Moment hierarchy for the spin-2 Heisenberg model on a modulated face-centred cubic lattice, J = (1, −0.5, 0.6, 0.4)

Spins 2 sit on an infinite face-centred cubic lattice with a periodic pattern of couplings. Its 3D cell has one site (A), and A(1,0,0) is A shifted by (1,0,0) cells. Each cell's six bonds form four symmetry classes:
class 1, J₁ = 1: A–A(1,0,0), A–A(1,−1,0) (making sheets)
class 2, J₂ = −0.5: A–A(1,0,1) (making chains)
class 3, J₃ = 0.6: A–A(0,0,1), A–A(0,1,1) (making sheets)
class 4, J₄ = 0.4: A–A(0,1,0) (making chains)
H = Σ J Sᵢ·Sⱼ counts each bond once, with ħ = 1. Bound the ground-state energy per site, e.

Bounds and proved ranges are rounded outwards (lower ends down, upper ends up), and a tiny safety margin can shift even round values. Gaps and percentages come from the printed numbers.

Let c₁, c₂, c₃, c₄ be the means of ⟨S·S⟩ over each class. Then e = 2c₁ − 0.5 c₂ + 1.2 c₃ + 0.4 c₄. Adding angular momenta shows −c₂ ≥ −4 on a bond, 4c₁ ≥ −18 on a four-arm star (A, A(1,0,0), A(−1,0,0), A(1,−1,0), A(−1,1,0)), 4c₁ + 4c₃ ≥ −34 on an eight-arm star and 2c₁ + c₂ + 2c₃ + c₄ ≥ −12 on a tetrahedron (A, A(1,0,0), A(0,1,0), A(0,0,−1)). Multiplying by 0.9, 0.2, 0.1 and 0.4 and summing gives e ≥ −15.4000.

Any state bounds e from above. These repeat a unit along the given cell vectors, perhaps with commuting or disjoint gates on top, so that interval arithmetic can evaluate them on the infinite lattice.
optimized unit | repeated by | e ≤
two unentangled spins | (1,0,1) (1,−1,−1) (0,1,0) | −13.2 + 10⁻⁶
two spins with 12 commuting gates exp(−iθSᶻSᶻ), one a bond, in local axes | (1,0,1) (1,−1,−1) (0,1,0) | −13.6225
one 4-site cluster | (1,1,1) (1,−1,1) (1,−1,−1) | −13.3551
one 4-site cluster joined by two 2-site gates | (1,1,1) (1,−1,1) (1,−1,−1) | −13.4325

The matrix ⟨P†Q⟩ over any list of operators is positive semidefinite in every state. A ground state averaged over symmetries keeps its energy, so entries can be equated under translations and 4 point operations, and many vanish or coincide by spin symmetries and time reversal. Optimizing over the remaining entries, or moments, is a semidefinite program, whose dual certificate is verified in interval arithmetic. The list is centred on A, with 1 included, and reach is the sum of an operator's sites' distances from the centre, in bonds. For example, with A, A(1,0,0), A(1,0,1) as sites 0 to 2, the matrix's real part, summed over components, includes
P \ Q | S₀ | S₁ | S₂ | iS₀×S₁ | iS₀×S₂
S₀ | 6 | c₁ | c₂ | −c₁ | −c₂
S₁ | c₁ | 6 | c₃ | c₁ | 0
S₂ | c₂ | c₃ | 6 | 0 | c₂
iS₀×S₁ | −c₁ | c₁ | 0 | 36 − c₁ − ⟨(S₀·S₁)²⟩ | 6c₃ − Re⟨(S₀·S₁)(S₀·S₂)⟩
iS₀×S₂ | −c₂ | 0 | c₂ | 6c₃ − Re⟨(S₀·S₁)(S₀·S₂)⟩ | 36 − c₂ − ⟨(S₀·S₂)²⟩

rung | operators added (how many) | moments | e ≥ | relative gap to −13.6225 | uncertified c₁, c₂, c₃, c₄ | seconds
1 | Sᵢ to reach 1 (13) | 17 | −19.8001 | 45% | −6.00, 6.00, −6.00, 6.00 | <0.1
2 | Sᵢ to reach 3 (147) | 250 | −19.8001 | 45% | −6.00, 6.00, −6.00, 6.00 | 0.2
3 | Sᵢ·Sⱼ on bonds to reach 2 (36) | 374 | −19.8001 | 45% | −6.00, 6.00, −6.00, 6.00 | 0.2
4 | Sᵢ×Sⱼ on bonds to reach 3 (120) | 1347 | −13.7954 | 1.3% | −4.23, 3.93, −4.11, 3.91 | 2
5 | rank-2 SᵢSⱼ on bonds to reach 2 (36) | 1347 | −13.7954 | 1.3% | −4.23, 3.93, −4.11, 3.91 | 2
6 | Sᵢ×Sⱼ on bonds to reach 4 (216) | 2394 | −13.7945 | 1.3% | −4.23, 3.93, −4.11, 3.91 | 11
Rank 2 is the symmetric traceless part of the tensor product. The levels of a bond require −c₂ ≥ −4, but rungs 1, 2 and 3 have −6.00, −6.00 and −6.00. Rung 4 has −3.93.

Starting from rung 5's −13.7954, each group of operators is either dropped or extended by one shell, and the extensions' gains were used to choose rung 6:
operators | e ≥ if dropped | next reach (how many) | moments | e ≥ if extended
Sᵢ | −17.8412 | not run | – | –
Sᵢ·Sⱼ on bonds | −16.1154 | 3 (120) | 1755 | −13.7954
Sᵢ×Sⱼ on bonds | −19.8001 | 4 (216) | 2394 | −13.7945
rank-2 SᵢSⱼ on bonds | −13.7954 | 3 (120) | 1755 | −13.7954
Dropping Sᵢ×Sⱼ on bonds costs most, 6.0047 or 3473% of that rung's gap. Of the extensions that were run, that of Sᵢ×Sⱼ on bonds gains most, 0.0009 or 0.52% of that rung's gap.

Rung 6 raises the −15.4000 worked out above to −13.7945, with a separate certificate that isn't printed. So −13.7945 ≤ e ≤ −13.6225, which is 0.4225 to 0.5945 below the unentangled state's −13.2. Minimizing and maximizing a mean under rung 5 and e ≤ −13.6225 bounds it too.
symmetry-averaged mean | rung 6, uncertified | best trial state | proved range
c₁ | −4.232 | −4.177 | −4.327 to −4.052
c₂ | 3.931 | 3.929 | ≥ 3.711
c₃ | −4.106 | −4.064 | not run
c₄ | 3.909 | 3.935 | ≥ 3.428
S·S on A–A(1,1,1) (2 steps) | 3.924 | not run | ≥ 3.395
S·S on A–A(1,−1,−1) (2 steps) | 3.987 | not run | ≥ 3.502
S·S on A–A(2,1,1) (3 steps) | −3.889 | not run | −4.294 to −2.848
S·S on A–A(2,−1,−1) (3 steps) | −3.940 | not run | not run

At other values of the spin S, rung 5 and a state with commuting gates, its repeating unit and angles chosen afresh for each row, give these bounds, beside the rung's uncertified means, all divided by S²:
S | e/S² ≥ | e/S² ≤ | relative gap | c₁ | c₂ | c₃ | c₄ | S·S on A–A(1,1,1)
1/2 | −3.9544 | −3.7445 | 5.6% | −1.26 | 0.93 | −1.10 | 0.91 | 0.94
1 | −3.6222 | −3.5149 | 3.1% | −1.13 | 0.97 | −1.06 | 0.96 | 0.98
3/2 | −3.5045 | −3.4416 | 1.8% | −1.08 | 0.98 | −1.04 | 0.97 | 0.98
5/2 | −3.4167 | −3.3842 | 0.96% | −1.05 | 0.99 | −1.02 | 0.98 | 0.98
3 | −3.3958 | −3.3700 | 0.77% | −1.04 | 0.99 | −1.02 | 0.98 | 0.98